A Delsarte–Yudin test of the axes through a cyclic code of length 34 and dimension 10 over GF(2) as a ground state of 1/(r² + 2) on ℝP³³

N = 512 undirected axes in ℝ³⁴ act as classical particles. Two at an angle θ have the distance r = sin θ. The energy E sums 1/(r² + 2) over all 130816 pairs, and E₀ is its minimum. The candidate is the axes through the sequences of length 34 over GF(2) that obey the linear recurrence with characteristic polynomial z¹⁰ + z⁹ + z⁷ + z³ + z + 1, with each symbol replaced by ±1 and the whole vector normalized.

Bounds are rounded outwards (lower ones down, upper ones up). Unlike other decimals, differences from a bound (also as percentages) use its printed value.

Words that differ in w places have the inner product 1 − (1/17)w. The code is linear, and listing it gives each word's partners as 34 at w = 10, 68 at w = 12, 68 at w = 14, 85 at w = 16, 512 at w = 17, 85 at w = 18, 68 at w = 20, 68 at w = 22, 34 at w = 24, 1 at w = 34. Opposite points share an axis, so the counts at ± each inner product are added and halved.

With t = cos²θ, a pair has f(t) = 1/(3 − t). The zonal polynomials of ℝP³³ are P₁ = (34t − 1)/33, P₂ = (456t² − 72t + 1)/385, P₃ = (4256t³ − 1520t² + 114t − 1)/2849, … Decimals are calculated from unrounded values, and then rounded.
t | partners n | f | P₁ | P₂ | P₃
0 | 256 | 1/3 | −1/33 | 1/385 | −1/2849
1/289 | 85 | 289/866 | −5/187 | 0.0019645 | −0.00021887
9/289 | 68 | 289/858 | 1/561 | −1909/918731 | 0.00042281
25/289 | 68 | 289/842 | 1/17 | −0.0047170 | 8.5029×10⁻⁵
49/289 | 34 | 289/818 | 27/187 | 2887/584647 | −0.0016227
So E/N = ½ Σ n f = 85.97785. The candidate's structure factors S_k = 1 + Σ n P_k are S₁ = 0, S₂ = 1.5378, S₃ = 0.87090, so it's a 1-design. Any configuration's S_k are sums of squares, and for h = Σ c_k P_k,
2E/N = 512c₀ − h(1) + Σ n (f − h) + Σ_(k≥1) c_k S_k.
A bound needs h ≤ f and c₁, c₂, … ≥ 0.

With S₁ = 0 the 511 partners have the mean t = 239/8687, so Jensen's inequality suggests a tangent nearby. At t = 1/30, f = 30/89 and f′ = 900/7921, so the tangent is h = 45330/134657 + (14850/134657) P₁. The slack f − h = (900/7921)(t − 1/30)²/(3 − t) is nonnegative on [0, 1). Hence E₀/N ≥ (512c₀ − h(1))/2 = (512 × 45330/134657 − 3540/7921)/2, and
85.9546 ≤ E₀/N ≤ 85.9779.

These bounds differ by 0.0233, which is 48% of the 0.0481 saved over random positions. Of the slack, 23.2% comes from t = 0, 6.2% from t = 1/289, under 0.1% from t = 9/289, 16.1% from t = 25/289 and 54.5% from t = 49/289.